The vorticity at which a superconducting disc nucleates in a uniform field

The linearized Ginzburg–Landau operator H = (−i∇ − A)² + 4r² acts on the continuum disc r < 1, with ∂ψ/∂r = −2ψ at r = 1. The field is B = 2, plus a line of 0.25 flux quanta at the centre, where ψ vanishes, so A_φ = 0.25/r + r. Which angular factor e^(imφ) has the lowest level E, and what is E?

Bounds are rounded outwards (lower ones down, upper ones up). Gaps come from the printed numbers.

The enclosed flux is Φ = 0.25 + r² quanta, and sector m has the potential (m − Φ)²/r² + 4r². Since 0.25 ≤ Φ ≤ 1.25, any m < 0 or m > 2 has a higher potential everywhere than the nearer of those two, and can't be lowest. Put x = r² and write the radial function as r^|m − 0.25| f(x). For f > 0 obeying the boundary conditions, a sector's lowest level lies within the range of Hf/f (Barta). When its numerator and denominator are expanded in x^j(1 − x)^(n − j), with n the larger degree, Hf/f is a weighted mean of the ratios of their coefficients. Numerical solutions suggest separating the sectors at 6.6.

m = 0: Hf = [−8x f″ − 10f′ + (1 + 10x)f]/2, with f′(1) = −(9/8)f(1).
  f = 25 − 28x + 14x² − 3x³, f′ = −28 + 28x − 9x²,
  Hf/f = (305 − 282x − 32x² + 137x³ − 30x⁴)/(50 − 56x + 28x² − 6x³).
The ratios are 305/50 ≈ 6.10, 938/144 ≈ 6.51, 952/160 ≈ 5.95, 447/82 ≈ 5.45, 98/16 ≈ 6.13, all below 6.6.

m = 1: Hf = [−8x f″ − 14f′ − (3 − 10x)f]/2, with f′(1) = −(11/8)f(1).
  f = 56 − 65x + 33x² − 9x³ + x⁴, f′ = −65 + 66x − 27x² + 4x³,
  Hf/f = (742 − 697x + 61x² + 205x³ − 93x⁴ + 10x⁵)/(112 − 130x + 66x² − 18x³ + 2x⁴).
The ratios are 742/112 ≈ 6.63, 3013/430 ≈ 7.01, 4693/666 ≈ 7.05, 3626/520 ≈ 6.97, 1422/204 ≈ 6.97, 228/32 ≈ 7.13, all above 6.6.

m = 2: Hf = [−8x f″ − 22f′ − (7 − 10x)f]/2, with f′(1) = −(15/8)f(1).
  f = 29 − 27x + 6x², f′ = −27 + 12x,
  Hf/f = (391 + 119x − 312x² + 60x³)/(58 − 54x + 12x²).
The ratios are 391/58 ≈ 6.74, 1292/120 ≈ 10.77, 1099/78 ≈ 14.09, 258/16 ≈ 16.13, all above 6.6.

So the ground state has m = 0. Polynomials fitted to flatten Hf/f about the numerical energies, checked exactly, for it and for m = 1, which lies about 0.843 higher:
degree | E ≥ | E ≤ | m = 1 level ≥ | ≤ | E's gap/splitting | seconds
3 | 5.94 | 6.21 | 6.75 | 7.09 | 0.32 | 0.01
4 | 6.088 | 6.111 | 6.928 | 6.957 | 0.027 | 0.01
6 | 6.100755 | 6.100837 | 6.94344 | 6.94356 | 9.7e-5 | 0.01
8 | 6.10079717 | 6.10079732 | 6.94349566 | 6.94349587 | 1.8e-7 | 0.02

The candidate sectors' lowest levels are about 6.1008 (m = 0), 6.9435 (m = 1) and 12.074 (m = 2).

The lowest sector as B is scaled, with the flux line fixed:
factor | m | lower | upper
0.3 | 0 | 5.3951 | 5.3952
0.55 | 0 | 5.6037 | 5.6038
0.85 | 0 | 5.9179 | 5.9180
1 | 0 | 6.1007 | 6.1008
1.1 | 0 | 6.2320 | 6.2321